Sums of squares for the gap of a qubit chain with a deformed cluster state

On an infinite chain with the states |0⟩, |1⟩, Ω has amplitudes ⋯A(s₁)A(s₂)⋯, where
A(0) = [[0,0], [1,1]]
A(1) = [[1,−2/3], [0,0]]
In H = Σhᵢ, each h projects 3 adjacent sites on the kernel of their density matrix in Ω. Bound the bulk gap Δ.

All bounds are rounded outwards (lower ones down, upper ones up). The percentage after “at least” comes from the printed bounds, and is rounded down.

The entries of A(s₁)A(s₂)A(s₃) give the 3-site states that occur in Ω:
(1,1): −(2/3)|100⟩ − (2/3)|101⟩ − (2/3)|110⟩ + |111⟩
(1,2): −(2/3)|100⟩ + (4/9)|101⟩ − (2/3)|110⟩ − (2/3)|111⟩
(2,1): |000⟩ + |001⟩ − (2/3)|010⟩ + |011⟩
(2,2): |000⟩ − (2/3)|001⟩ − (2/3)|010⟩ − (2/3)|011⟩
They span 4 of 8 dimensions. Products of length 2 span all 2×2 matrices and 3 sites have exactly 4 zero-energy states. So on any longer stretch those differ only by their end indices, and Ω is the infinite chain's only one. The range of h, split into the parts P that it does not mix, is the orthogonal complement, spanned by these orthogonal vectors (squared norms in brackets):
P₁: φ₁ = 2|000⟩ + 3|010⟩ (13)
P₂: φ₂ = |001⟩ − |011⟩ (2)
P₃: φ₃ = |100⟩ − |110⟩ (2)
P₄: φ₄ = 3|101⟩ + 2|111⟩ (13)

The transfer map E(X) = ΣA(s)XA(s)ᵀ is [[9,−6,−6,4], [0,0,0,0], [0,0,0,0], [9,9,9,9]]/9 on X₁₁,X₁₂,X₂₁,X₂₂. From x²(3x − 1)(3x − 5) = 0 its top eigenvalue is λ = 5/3, with left eigenvector L = diag(3, 2) and right R = diag(2, 3). The next in modulus is 1/3, so the correlation length is 0.621.

Upper bound. Superpose, with phases zˣ = e^(ikx), the states in which site x has B in place of A, where B(0) = e₂₂, B(1) = −e₁₁ in matrix units eᵢⱼ. A term of H feels only the copies with B under it, and each φ contributes:
φ | N = ⟨φ|BAA + zABA + z²AAB⟩ | tr(N†LNR)/‖φ‖²
φ₁ | (2+2z)e₂₁ + (2+2z)e₂₂ | 80/13 + (80/13) cos k
φ₂ | (1+z)e₂₁ + (−2/3−(2/3)z)e₂₂ | 20/3 + (20/3) cos k
φ₃ | (−2/3−(2/3)z)e₁₁ + (−2/3−(2/3)z)e₁₂ | 20/3 + (20/3) cos k
φ₄ | (−2−2z)e₁₁ + (4/3+(4/3)z)e₁₂ | 80/13 + (80/13) cos k
The sum 1000/39 + (1000/39) cos k, over λ³tr(LR) = 500/9, is the energy per site: 12/13 at k = 0. Copies 0,1,2,3 sites apart overlap by 3/5, 9/25, 9/125, 9/625, and the Fourier sum of all overlaps is the squared norm per site, 3/2. So Δ ≤ 8/13. The single mode Σₓe^(ikx)(Oₓ − ⟨O⟩)Ω with O = |0⟩⟨0| and k = 0 gives 8/13. Optimizing B on 1, 2, 3, 4, 5, 6 sites (4, 8, 16, 32, 64, 128 parameters, 0.1 s) gives Δ ≤ 8/13, 8/13, 8/13, 8/13, 8/13, 8/13 at k = 0.

A short certificate, checked exactly, is M = (1/2){h₁,h₂} + (1/2){h₂,h₃} + {h₁,h₃} + (5/52)h₁ + (5/26)h₂ + (5/52)h₃ ≥ 0, with h² = h. The anticommutators have total weight 1 at each distance up to 2, as in H², and farther terms commute and have products ≥ 0. So the translates of M add up to at most H² − (8/13)H, and Δ ≥ 8/13.

Lower bounds. Let εₘ be the least nonzero level of m consecutive terms with open ends. Terms more than 2 apart commute, so their products are ≥ 0, and ‖h‖ ≤ 1. Squaring the block and adding its translates, as Knabe did, then gives Δ ≥ (mεₘ − 2²)/(m − 2). Gosset and Mozgunov's weights j(m + 1 − j) on the terms give (225/196)(ε₈ − 8/15) at m = 8. More flexibly, a semidefinite program makes Σᵢⱼhᵢhⱼ/(m − |i − j|) − γΣhᵢ/m + Y⊗1 − 1⊗Y ≥ 0 on the block, where Y acts on the excited states of m − 1 terms, within each class of strings that they connect. Over all translates Y cancels and only distant products are missing, so H² ≥ γH and Δ ≥ γ.
m | largest matrix | εₘ ≥ | Knabe | Gosset–Mozgunov | unknowns in Y | γ | seconds
3 | 8 | 0.7280 | none | none | 24 | 0.615384 | 0.03
4 | 16 | 0.6888 | none | none | – | not run | <0.01
5 | 32 | 0.6669 | none | none | – | not run | <0.01
6 | 64 | 0.6534 | none | none | – | not run | 0.01
7 | 128 | 0.6446 | 0.102 | none | – | not run | 0.04
8 | 256 | 0.6385 | 0.184 | 0.120 | – | not run | 0.1

What mattered at m = 3. Each version of that inequality is limited by a worst block state (uncertified), whose products at distance 0, 1, … add up to about the best γ, in units of its energy. With Y = 0 it has 25, 50, 25% of its energy on successive terms (averaged over degenerate states), whereas Y forces equal shares.
version | % of its energy in the leading parts of h | products by distance | γ
Y = 0 | P₂: 26, P₃: 26, P₁: 24, P₄: 24 | 1.000, −0.408, ≈0 | 0.592
full | P₂: 26, P₃: 26, P₁: 24, P₄: 24 | 1.000, −0.385, ≈0 | 0.615384
The best trial state puts 24, 26, 26, 24% of its energy in P₁, P₂, P₃, P₄.

So Δ = 8/13 exactly. The level ε₈ exceeds Δ by at least 3.7%. A ring of 14 sites has gap 0.615 (uncertified), but these bounds are for the infinite chain.